Weighted clusters for the spin-1/2 J–Q model on a bond-depleted square lattice, J = (0.6, 1, 0.2, 1), Q = 5

Spins 1/2 sit on an infinite square lattice with 1/8 of its bonds removed. Its 2D cell has four sites (A1, A2, B, C), and A1(1,0) is A1 shifted by (1,0) cells. Each cell's seven bonds form four symmetry classes:
class 1, J₁ = 0.6: A1–A1(1,0), A2–A2(1,0) (making chains)
class 2, J₂ = 1: B–B(1,0) (making chains)
class 3, J₃ = 0.2: A1–C, A2–C(0,1) (making three-site paths)
class 4, J₄ = 1: A1–B, A2–B (making three-site paths)
H = Σ J Sᵢ·Sⱼ − Q Σ R counts each bond once, with Q = 5 and ħ = 1. Each cell has a term R on the rings A1–A1(1,0)–B(1,0)–B and A2–A2(1,0)–B(1,0)–B. On a ring 1–2–3–4, R = Π₁₂Π₃₄ + Π₁₄Π₂₃, with the singlet projector Πᵢⱼ = 1/4 − Sᵢ·Sⱼ. Bound the ground-state energy per site, e.

Bounds are rounded outwards (lower ones down, upper ones up). Unless stated otherwise, gaps and percentages come from the printed numbers.

Let c₁, c₂, c₃, c₄ be the means of ⟨S·S⟩ over each class and r that of ⟨R⟩ over the rings. Then e = 0.3 c₁ + 0.25 c₂ + 0.1 c₃ + 0.5 c₄ − 2.5 r. One bond has S·S = −3/4, 1/4 at total spin 0, 1, with levels −0.45, 0.15 in class 1; −0.75, 0.25 in classes 2 and 4; −0.15, 0.05 in class 3. R lies between 0 and 3/2. Term by term, e ≥ −(1/2) × 0.45 − (3/4) × 0.75 − (1/2) × 0.15 − (1/2) × 7.5 = −4.6125.

Any state bounds e from above. These repeat a unit along the given cell vectors, perhaps with commuting or disjoint gates on top, so that interval arithmetic can evaluate them on the infinite lattice.
optimized unit | repeated by | e ≤
eight unentangled spins | (2,0) (0,1) | −1.5375 + 10⁻⁶
one 16-site cluster | (4,0) (2,−1) | −2.5949
one 16-site cluster joined by two 4-site gates | (4,0) (2,−1) | −2.6246

For Anderson's cluster bound, spread one cell's total couplings, 1.2 for c₁, 1 for c₂, 0.4 for c₃, 2 for c₄ and −10 for r, over the matching terms in a cluster, to make an operator W. Averaged over its symmetry copies, ⟨W⟩ = 4e in the ground state, so e ≥ λ/4 for its lowest eigenvalue λ. The weights can be tuned, and other terms added with weights that cancel over equivalent places, since neither changes that average. These are five of 37 clusters tried with tuned weights, each the best trade-off of bound and simplicity in its size range, except IV, picked as a weaker contrast:
I, A1 with its four neighbours and three further sites: A1, B, C, A2, A1(1,0), A1(−1,0), B(1,0), B(−1,0)
II, A1 with its four neighbours and five further sites: A1, B, C, A2, A1(1,0), A1(−1,0), B(1,0), B(−1,0), A2(1,0), A2(−1,0)
III, B with its four neighbours and eight further sites: B, A1, A2, B(1,0), B(−1,0), B(2,0), B(−2,0), C, C(0,1), A1(1,0), A1(−1,0), A2(1,0), A2(−1,0)
IV, C with its two neighbours and ten further sites: C, A1, A2(0,−1), B, B(0,−1), A1(1,0), A1(−1,0), A2(1,−1), A2(−1,−1), B(1,0), B(−1,0), B(1,−1), B(−1,−1)
V, a class-2 bond with its six neighbours and eight further sites: B, B(1,0), B(−1,0), B(2,0), A1, A2, A1(1,0), A2(1,0), A1(−1,0), A2(−1,0), A1(2,0), A2(2,0), C, C(1,0), C(0,1), C(1,1)

The table has certified lower bounds on e, with the number of free weights in brackets. The gap is from a row's best bound to the best trial state's energy, relative to 2.3121, that state's depth below the infinite-temperature energy −0.3125.
cluster | sites | bonds by class | equal weights | tuned weights | added pair terms | added four-site terms | gap | seconds
I | 8 | 2+2+1+4 | −3.7407 | −2.8792 (2) | −2.8520 (4) | −2.8330 (7) | 9.0% | 0.2
II | 10 | 4+2+1+6 | −2.9297 | −2.7848 (5) | −2.7792 (12) | −2.7739 (110) | 6.5% | 1
III | 13 | 4+4+2+6 | −2.8966 | −2.7741 (2) | −2.7559 (7) | not run | 5.7% | 0.6
IV | 13 | 4+4+2+6 | −3.8232 | −3.7080 (1) | −3.7079 (6) | not run | 47% | 0.8
V | 16 | 6+3+4+8 | −2.9676 | −2.7597 (4) | −2.7566 (12) | not run | 5.7% | 26
On III, tuned weights close 45% of the gap from −2.8966 and added pair terms 6.7%. The 10 sites of II beat the 13 of IV by 0.934.

Number the sites of III from 1 to 13. Each row's terms share its weight evenly.
for | terms | equal weight | mean in a ground state of that W | tuned weight
c₁ | 2–10, 2–11, 3–12, 3–13 | 1.2 | −0.406 | 1.2
c₂ | 1–4, 1–5 | 0.5 | −0.322 | 0.1
c₂ | 4–6, 5–7 | 0.5 | −0.084 | 0.9
c₃ | 2–8, 3–9 | 0.4 | −0.079 | 0.4
c₄ | 1–2, 1–3 | 2/3 | −0.330 | 8.8
c₄ | 4–10, 4–12, 5–11, 5–13 | 4/3 | −0.410 | −6.8
r | 2–10–4–1, 3–12–4–1, 11–2–1–5, 13–3–1–5 | −10 | 1.010 | −10
Equal weights let c₂ be −0.322 on 1–4 but −0.084 on the equivalent 4–6. Tuning gives these two terms the weights 0.050 and 0.45, and both means become −0.271 in a mixture of the tuned W's lowest states. For total Sᶻ = 1/2, 3/2, 5/2, 7/2, 9/2, W's lowest levels are −11.0963, −11.0963, −11.0963, −10.1350, −7.6564, and no other sector goes below the least of them. With these rounded weights, interval Cholesky factorization proves W ≥ −11.0964, so e ≥ −2.7741.

That optimum still tells apart operators that the lattice makes equivalent. Added terms equalize the sets (a), (b) and (c) in turn, each the best of up to four tried, using four of the five further free weights.
set | added terms | mean just before its turn | weight
(a) | S·S on 2–3 | 0.139 | −1.5
(a) | S·S on 10–12, 11–13 | 0.180 | 1.5
(b) | S·S on 1–10, 1–11, 1–12, 1–13 | 0.155 | −1.2
(b) | S·S on 2–4, 2–5, 3–4, 3–5 | 0.159 | −0.6
(b) | S·S on 6–10, 6–12, 7–11, 7–13 | 0.173 | 1.8
(c) | S·S on 2–6, 2–7, 3–6, 3–7 | −0.075 | 0.6
(c) | S·S on 4–11, 4–13, 5–10, 5–12 | −0.095 | −0.6
The seven earlier weights are now 1.2, −1.6, 2.6, 0.4, 4.3, −2.3, −10. With this rounding, W ≥ −11.0255, so e ≥ −2.7564, a gain of 0.0177. With unrounded weights, the three steps bring 72%, 19% and 9% of the gain. The table's −2.7559 comes from a separate certificate, with all seven free weights tuned to seven decimals.

The best lower bound is the table's entry for III with added pair terms, whose certificate isn't printed. So −2.7559 ≤ e ≤ −2.6246, which is 1.0871 to 1.2184 below the unentangled state's −1.5375. Diagonalizing 16 sites with periods (4,0) (0,1) gives an uncertified −2.7564, which the lower bound rules out for the infinite lattice.
uncertified mean | optimum of cluster III | best trial state | difference × coefficient in e
c₁ | −0.3723 | −0.3143 | 0.0174
c₂ | −0.2593 | −0.2251 | 0.0086
c₃ | −0.0909 | −0.1190 | −0.0028
c₄ | −0.3864 | −0.4117 | −0.0127
r | 0.9508 | 0.9026 | 0.1205
The last column adds up to 0.1310, which differs from cluster III's gap of 0.1313 owing to rounding.

Retuning cluster III, without added terms, at other values of Q gives these bounds, beside some of its uncertified means:
Q | e ≥ | r
2 | −1.3433 | 0.95
3 | −1.8194 | 0.95
4 | −2.2965 | 0.95
6 | −3.2520 | 0.96
7 | −3.7301 | 0.96
9 | −4.6866 | 0.96
Used as a trial state at another Q, the original ground state has energy e + (−0.5 r)(Q − 5), which can't be below that row's bound. Since e ≤ −2.6246, Q = 9 gives r ≤ (−4.6866 + 2.6246)/(−2) ≤ 1.031 and Q = 2 gives r ≥ (−1.3433 + 2.6246)/1.5 ≥ 0.854.